Temple's inequality for the Bose–Hubbard model on two triangles that share a side

The bonds ⟨ij⟩ are 1–2, 1–3, 2–3, 2–4, 3–4. N bosons have H = −Σ t(bᵢ†bⱼ + bⱼ†bᵢ) + Σ U nᵢ(nᵢ − 1)/2. Enclose the lowest eigenvalue E₀ for
  (a) N = 2; t = 3; U = 4
  (b) N = 2; t = 1; U = 3
  (c) N = 2; t = 1; U = 6

Bounds on energies and overlaps are rounded outwards (lower ones down, upper ones up). Percentages come from the rounded numbers as printed.

(a) Use the symmetric wavefunction ψ of the N positions, labelled by the sites' occupations. A hop from a site with n bosons then carries a factor n. No off-diagonal element is positive, so by Perron–Frobenius some ground state is nonnegative and has every symmetry. Up to the site permutations (1 4) and (2 3), the amplitudes (with their weights) are ψ₁ on 2000 (2), ψ₂ on 1100 (8), ψ₃ on 1001 (2), ψ₄ on 0200 (2), ψ₅ on 0110 (2). The weight w counts the configurations that share an amplitude, times N!/Π nᵢ!. H is symmetric for the squared norm Σ wψ², and ⟨H⟩ = Σ wψ(Hψ)/Σ wψ². On the amplitudes, H acts as
  (Hψ)₁ = 4ψ₁ − 12ψ₂
  (Hψ)₂ = −3ψ₁ − 3ψ₂ − 3ψ₃ − 3ψ₄ − 3ψ₅
  (Hψ)₃ = −12ψ₂
  (Hψ)₄ = −12ψ₂ + 4ψ₄ − 6ψ₅
  (Hψ)₅ = −12ψ₂ − 6ψ₄

Delete row and column 2. What is left maps (1, 1, 3, 4) to (4, 0, −12, −18), so none of its levels is below the smallest entry-by-entry ratio of the second vector to the first (Barta). By interlacing, the second level of these equations is at least β = −9/2. Then ⟨(H − E₀)(H − β)⟩ ≥ 0 gives E₀ ≥ ⟨H⟩ − σ²/(β − ⟨H⟩), for a state of variance σ² with ⟨H⟩ < β (Temple), while E₀ ≤ ⟨H⟩.

ψ = (2, 3, 3, 3, 4) has Hψ = (−28, −45, −36, −48, −54), and
  ⟨ψ|ψ⟩ = 8 + 72 + 18 + 18 + 32 = 148
  ⟨ψ|Hψ⟩ = −112 − 1080 − 216 − 288 − 432 = −2128
  ⟨Hψ|Hψ⟩ = 1568 + 16200 + 2592 + 4608 + 5832 = 30800
So ⟨H⟩ = −2128/148 = −532/37 ≤ −14.3783 and σ² = 30800/148 − (2128/148)² ≈ 1.3703. In terms of the three sums, Temple's bound is (β⟨ψ|Hψ⟩ − ⟨Hψ|Hψ⟩)/(β⟨ψ|ψ⟩ − ⟨ψ|Hψ⟩), so E₀ ≥ [−(9/2)·(−2128) − 30800]/[−(9/2)·148 + 2128] ≥ −14.5171.

ψ = (7, 11, 9, 12, 14) has Hψ = (−104, −159, −132, −168, −204), and
  ⟨ψ|ψ⟩ = 98 + 968 + 162 + 288 + 392 = 1908
  ⟨ψ|Hψ⟩ = −1456 − 13992 − 2376 − 4032 − 5712 = −27568
  ⟨Hψ|Hψ⟩ = 21632 + 202248 + 34848 + 56448 + 83232 = 398408
So ⟨H⟩ = −27568/1908 = −6892/477 ≤ −14.4486 and σ² = 398408/1908 − (27568/1908)² ≈ 0.0461. Then E₀ ≥ [−(9/2)·(−27568) − 398408]/[−(9/2)·1908 + 27568] ≥ −14.4533. This state's squared overlap with the ground state is at least (β − ⟨H⟩)/(β − E₀) (Eckart), and so by the lower bound at least 0.999.

Hence −14.4533 ≤ E₀ ≤ −14.4486, a gap of 0.033% of the trial energy's depth below the best unsymmetrized configuration (at 0). Numerically (uncertified) E₀ ≈ −14.45103, so the upper bound has 52% of the slack.

(b) Now
  (Hψ)₁ = 3ψ₁ − 4ψ₂
  (Hψ)₂ = −ψ₁ − ψ₂ − ψ₃ − ψ₄ − ψ₅
  (Hψ)₃ = −4ψ₂
  (Hψ)₄ = −4ψ₂ + 3ψ₄ − 2ψ₅
  (Hψ)₅ = −4ψ₂ − 2ψ₄

Delete row and column 2. What is left maps (1, 1, 1, 2) to (3, 0, −1, −2), so β = −1.

ψ = (1, 2, 2, 2, 3) has Hψ = (−5, −10, −8, −8, −12), and
  ⟨ψ|ψ⟩ = 2 + 32 + 8 + 8 + 18 = 68
  ⟨ψ|Hψ⟩ = −10 − 160 − 32 − 32 − 72 = −306
  ⟨Hψ|Hψ⟩ = 50 + 800 + 128 + 128 + 288 = 1394
So ⟨H⟩ = −306/68 = −9/2 = −4.5 and σ² = 1394/68 − (306/68)² = 0.25. Then E₀ ≥ [306 − 1394]/[−68 + 306] = −32/7 ≥ −4.5715.

ψ = (4, 8, 7, 7, 10) has Hψ = (−20, −36, −32, −31, −46), and
  ⟨ψ|ψ⟩ = 32 + 512 + 98 + 98 + 200 = 940
  ⟨ψ|Hψ⟩ = −160 − 2304 − 448 − 434 − 920 = −4266
  ⟨Hψ|Hψ⟩ = 800 + 10368 + 2048 + 1922 + 4232 = 19370
So ⟨H⟩ = −4266/940 = −2133/470 ≤ −4.5382 and σ² = 19370/940 − (4266/940)² ≈ 0.0102. Then E₀ ≥ [4266 − 19370]/[−940 + 4266] = −7552/1663 ≥ −4.5412. This state's squared overlap with the ground state is at least 0.999.

Hence −4.5412 ≤ E₀ ≤ −4.5382, a gap of 0.066% of the trial energy's depth below the best unsymmetrized configuration (at 0). Numerically E₀ ≈ −4.53953, so the lower bound has 56% of the slack.

(c) Now
  (Hψ)₁ = 6ψ₁ − 4ψ₂
  (Hψ)₂ = −ψ₁ − ψ₂ − ψ₃ − ψ₄ − ψ₅
  (Hψ)₃ = −4ψ₂
  (Hψ)₄ = −4ψ₂ + 6ψ₄ − 2ψ₅
  (Hψ)₅ = −4ψ₂ − 2ψ₄

Delete row and column 2. What is left maps (1, 1, 1, 3) to (6, 0, 0, −2), so β = −2/3.

ψ = (1, 3, 3, 2, 4) has Hψ = (−6, −13, −12, −8, −16), and
  ⟨ψ|ψ⟩ = 2 + 72 + 18 + 8 + 32 = 132
  ⟨ψ|Hψ⟩ = −12 − 312 − 72 − 32 − 128 = −556
  ⟨Hψ|Hψ⟩ = 72 + 1352 + 288 + 128 + 512 = 2352
So ⟨H⟩ = −556/132 = −139/33 ≤ −4.2121 and σ² = 2352/132 − (556/132)² ≈ 0.0762. Then E₀ ≥ [−(2/3)·(−556) − 2352]/[−(2/3)·132 + 556] = −1486/351 ≥ −4.2337.

ψ = (5, 13, 12, 8, 16) has Hψ = (−22, −54, −52, −36, −68), and
  ⟨ψ|ψ⟩ = 50 + 1352 + 288 + 128 + 512 = 2330
  ⟨ψ|Hψ⟩ = −220 − 5616 − 1248 − 576 − 2176 = −9836
  ⟨Hψ|Hψ⟩ = 968 + 23328 + 5408 + 2592 + 9248 = 41544
So ⟨H⟩ = −9836/2330 = −4918/1165 ≤ −4.2214 and σ² = 41544/2330 − (9836/2330)² ≈ 0.0093. Then E₀ ≥ [−(2/3)·(−9836) − 41544]/[−(2/3)·2330 + 9836] = −6560/1553 ≥ −4.2241. This state's squared overlap with the ground state is at least 0.999.

Hence −4.2241 ≤ E₀ ≤ −4.2214, a gap of 0.064% of the trial energy's depth below the best unsymmetrized configuration (at 0). Numerically E₀ ≈ −4.22247, so the lower bound has 60% of the slack.